Lowest level of a quantum-well structure with 200 meV barriers

In this cross-section the outer rectangles reach to infinity. The inner columns are 6, 3 and 3 nm wide, and the inner rows, from the top, 8, 8 and 5 nm high.

  1    2    3   [4]   5
  6   [7]  [8]  [9]  10
[11] [12] [13] [14] [15]
 16  [17] [18] [19]  20
 21   22  [23]  24   25

Brackets mark the well material, with V = 0 and effective mass m = 0.2. Elsewhere V = 200 meV and m = 0.22. Bound the lowest level E of −∇·c∇ + V in the plane, where c = (38.1/m) meV·nm², and its binding energy below the continuum of the quantum wells. Then bound the probabilities of some well-occupied rectangles.

Bounds, including those on the binding energy and probabilities, are rounded outwards (lower ones down, upper ones up). Gaps, binding energies and the probabilities' ranges come from the printed bounds.

In meV and nm, c = 190.5 in the well and 173.2 outside. Motion along any one column or row costs at least that line's one-dimensional lowest level ε.

line | well widths | ε ≥
column 1, 6, 11, 16, 21 | 8 nm | 18.5
column 2, 7, 12, 17, 22 | 21 nm | 3.5
column 3, 8, 13, 18, 23 | unbounded | 0
column 4, 9, 14, 19, 24 | unbounded | 0
column 5, 10, 15, 20, 25 | 8 nm | 18.5
row 1, 2, 3, 4, 5 | 3 nm | 70.4
row 6, 7, 8, 9, 10 | 12 nm | 9.5
row 11, 12, 13, 14, 15 | unbounded | 0
row 16, 17, 18, 19, 20 | 12 nm | 9.5
row 21, 22, 23, 24, 25 | 3 nm | 70.4

The outermost lines put the continuum's edge between 18.5274 and 18.5275. With ε as the potential along the other axis, and the smaller c throughout, the adiabatic bound is E ≥ 6.4 by columns and 6.0 by rows. Hard walls around a 12×21 nm rectangle give E ≤ 190.5×65π²/7056 ≤ 17.4, already a bound state.

Hersch's method gives each shared border its own number p, and adds p∫ψ² over that border to the energy on one side and −p∫ψ² on the other, which changes nothing in total. Each rectangle then separates into intervals with these Robin coefficients at their ends (c∂ψ/∂n + pψ = 0), and E is at least the lowest rectangle's level. The table gives each interval's two coefficients and its ground state, with rounded constants and coordinates measured within the rectangle, and adds up the exact levels, each rounded down.

rectangle | x ends: ground state | y ends: ground state | level ≥
1 | (open, −181): exp(1.05x) | (−5, open): exp(−0.0289y) | 200 − 189.2 − 0.2 = 10.6
2 | (181, 7): sin(0.250x + 0.23) | (−186, open): exp(−1.07y) | 200 + 10.7 − 199.8 = 10.9
3 | (−7, −48): cosh(0.366x − 0.11) | (−170, open): exp(−0.982y) | 200 − 23.3 − 166.9 = 9.8
4 | (48, 181): sin(0.512(3−x) + 0.49) | (−88, open): exp(−0.462y) | 49.8 − 40.7 = 9.1
5 | (−181, open): exp(−1.05x) | (−1, open): exp(−0.00577y) | 200 − 189.2 − 0.1 = 10.7
6 | (open, −133): exp(0.768x) | (−123, 5): cosh(0.710(8−y) + 0.041) | 200 − 102.2 − 87.4 = 10.4
7 | (133, 1): sin(0.216x + 0.30) | (−20, 186): sin(0.0438(8−y) + 0.045) | 8.8 + 0.3 = 9.1
8 | (−1, 26): cos(0.195x + 0.027) | (−14, 170): sin(0.106(8−y) + 0.12) | 7.2 + 2.1 = 9.3
9 | (−26, 138): sin(0.246(3−x) + 0.33) | (−26, 88): sinh(0.111(8−y) + 0.24) | 11.4 − 2.4 = 9.0
10 | (−138, open): exp(−0.797x) | (−118, 1): cosh(0.681(8−y) + 0.0085) | 200 − 110.0 − 80.5 = 9.5
11 | (open, −36): exp(0.189x) | (140, 123): sin(0.292y + 0.38) | −6.9 + 16.2 = 9.3
12 | (36, −1): cos(0.146x − 0.91) | (28, 20): cos(0.163y − 0.73) | 4.0 + 5.0 = 9.0
13 | (1, 16): cos(0.166x − 0.032) | (22, 14): cos(0.144y − 0.68) | 5.2 + 3.9 = 9.1
14 | (−16, 36): cos(0.131x + 0.57) | (34, 26): cos(0.179y − 0.78) | 3.2 + 6.1 = 9.3
15 | (−36, open): exp(−0.189x) | (134, 118): sin(0.289y + 0.39) | −6.9 + 15.9 = 9.0
16 | (open, −115): exp(0.664x) | (102, −140): cosh(0.808y + 0.93) | 200 − 76.4 − 113.2 = 10.4
17 | (115, −1): sin(0.203x + 0.32) | (165, −28): sin(0.0864y + 0.099) | 7.8 + 1.4 = 9.2
18 | (1, 24): cos(0.198x − 0.027) | (88, −22): sin(0.100y + 0.21) | 7.4 + 1.9 = 9.3
19 | (−24, 122): sin(0.243(3−x) + 0.36) | (140, −34): sinh(0.102y + 0.14) | 11.2 − 2.0 = 9.2
20 | (−122, open): exp(−0.704x) | (64, −134): cosh(0.774y + 0.52) | 200 − 86.0 − 103.8 = 10.2
21 | (open, −150): exp(0.866x) | (open, −102): exp(0.589y) | 200 − 130.0 − 60.1 = 9.9
22 | (150, −76): sinh(0.437x + 0.56) | (open, −165): exp(0.953y) | 200 − 33.2 − 157.3 = 9.5
23 | (76, 116): cos(0.512x − 0.66) | (open, −88): exp(0.462y) | 49.8 − 40.7 = 9.1
24 | (−116, 170): sinh(0.665(3−x) + 0.82) | (open, −140): exp(0.808y) | 200 − 76.7 − 113.2 = 10.1
25 | (−170, open): exp(−0.982x) | (open, −64): exp(0.370y) | 200 − 166.9 − 23.7 = 9.4

Hence E ≥ 9.0, set by rectangles 9, 12 and 15. Subdividing tightens this. Each row below uses the optimal p on its grid for the lower bound, and Rayleigh–Ritz with piecewise biquadratic functions for the upper one. Those end in exponential tails.

parts per inner side | per open side | numbers p | lower | upper | gap/binding | time
1 | 1 | 40 | 9.25 | 10.43 | 13% | 9 ms
2 | 2 | 180 | 9.480 | 9.730 | 2.8% | 30 ms
4 | 4 | 760 | 9.604 | 9.678 | 0.84% | 0.1 s
8 | 8 | 3120 | 9.651 | 9.672 | 0.24% | 0.6 s
16 | 17 | 13284 | 9.6655 | 9.6705 | 0.056% | 5.4 s

It binds by 8.8569 to 8.8620 meV (the table divides by the first), where the adiabatic bound allows 12.2 and the certificate 9.6.

Add a potential ±v where the ground state has probability P. As a trial state it gives E(±v) ≤ E ± vP, so with E ≤ 9.6705, Hersch's lower bounds on E(+v) and E(−v) confine P.

place | v | E(+v) ≥ | E(−v) ≥ | proved range of P | best trial state
12 | 1 | 9.9450 | 9.3461 | 27.4% to 32.5% | 30.0%
13 | 2 | 10.0216 | 9.2636 | 17.5% to 20.4% | 19.0%
14 | 2 | 9.8664 | 9.4195 | 9.7% to 12.6% | 11.2%
7 | 2 | 9.8266 | 9.4539 | 7.8% to 10.9% | 9.3%
the barrier | 5 | 9.6850 | 9.6173 | 0.2% to 1.1% | 0.7%